The binding threshold of a well with an algebraic tail in three dimensions

(a) A particle in three dimensions has H = −∇² + V with V = gP and P = 1/(1 + r²) − 2/(1 + r²)² (ħ²/2m = 1). Enclose the coupling g* > 0 above which it has a negative level with angular momentum ℓ = 2.
(b) As in (a), with P = 1/(1 + r²) − 3/(1 + r²)².
(c) As in (a), with P = 1/(1 + r²) − 4/(1 + r²)².

Bounds are rounded outwards (lower ones down, upper ones up). Gaps and percentages come from the rounded numbers as printed.

(a) Writing ψ = r²Yf(r), with Y a spherical harmonic, makes f a radial function in 7 dimensions, with ∇²f = f″ + 6f′/r and weight r⁶. Put y = 1/(1 + r²) ∈ (0, 1], so that y′ = −2ry², r² = 1/y − 1 and P = y − 2y². For real W(r), integrating ‖f′ + Wf‖² by parts gives H = A†A + U, with A = d/dr + W and U = V + div W − W², where div W = W′ + 6W/r. As A†A ≥ 0, H ≥ inf U, and a number lies under U if the difference can be written with no negative term. If U ≥ 0 at some g, nothing binds there or at any smaller g.

At g = 82, W = 47ry/4 has
  div W = 235y/4 + 47y²/2 and W² = 2209y/16 − 2209y²/16
  U = 43y/16 − 39y²/16 = y(43/16 − 39y/16) ≥ 0
so g* ≥ 82.

Take f = φ = y⁶. Averaging over the normalized φ², ⟨yⁿ⁺¹⟩/⟨yⁿ⟩ = (2n + 17)/(2(n + 12)), so ⟨y⟩ = 17/24 and ⟨y²⟩ = 323/624. Then
  kinetic = ⟨144y − 144y²⟩ = 102 − 969/13 = 357/13
  potential/g = ⟨y − 2y²⟩ = 17/24 − 323/312 = −17/52
so it binds once g > (357/13)/(17/52) = 84, and g* ≤ 84.

So 82.00 ≤ g* ≤ 84.00, a gap of 2.4% of g* itself. Numerically (uncertified) g* ≈ 84.000. On the same scale the lower bound misses it by 2.4%, and the upper by under 0.01%.

(b) Put y = 1/(1 + r²) ∈ (0, 1], so that y′ = −2ry², r² = 1/y − 1 and P = y − 3y².

At g = 29, W = 25ry/3 has
  div W = 125y/3 + 50y²/3 and W² = 625y/9 − 625y²/9
  U = 11y/9 − 8y²/9 = y(11/9 − 8y/9) ≥ 0
so g* ≥ 29.

Take f = φ = y^(17/4). Averaging over the normalized φ², ⟨yⁿ⁺¹⟩/⟨yⁿ⟩ = 2(n + 5)/(2n + 17), so ⟨y⟩ = 10/17 and ⟨y²⟩ = 120/323. Then
  kinetic = ⟨289y/4 − 289y²/4⟩ = 85/2 − 510/19 = 595/38
  potential/g = ⟨y − 3y²⟩ = 10/17 − 360/323 = −10/19
so it binds once g > (595/38)/(10/19) = 119/4, and g* ≤ 119/4 = 29.75.

So 29.00 ≤ g* ≤ 29.75, a gap of 2.5% of g* itself. Numerically (uncertified) g* ≈ 29.750. On the same scale the lower bound misses it by 2.5%, and the upper by under 0.01%.

(c) Put y = 1/(1 + r²) ∈ (0, 1], so that y′ = −2ry², r² = 1/y − 1 and P = y − 4y².

At g = 17, W = 73ry/10 has
  div W = 73y/2 + 73y²/5 and W² = 5329y/100 − 5329y²/100
  U = 21y/100 − 11y²/100 = y(21/100 − 11y/100) ≥ 0
so g* ≥ 17.

Take f = φ = y^(11/3). Averaging over the normalized φ², ⟨yⁿ⁺¹⟩/⟨yⁿ⟩ = (6n + 23)/(2(3n + 22)), so ⟨y⟩ = 23/44 and ⟨y²⟩ = 667/2200. Then
  kinetic = ⟨484y/9 − 484y²/9⟩ = 253/9 − 7337/450 = 1771/150
  potential/g = ⟨y − 4y²⟩ = 23/44 − 667/550 = −69/100
so it binds once g > (1771/150)/(69/100) = 154/9, and g* ≤ 154/9 < 17.112.

So 17.000 ≤ g* ≤ 17.112, a gap of 0.65% of g* itself. Numerically (uncertified) g* ≈ 17.1111. On the same scale the lower bound misses it by 0.65%, and the upper by under 0.01%.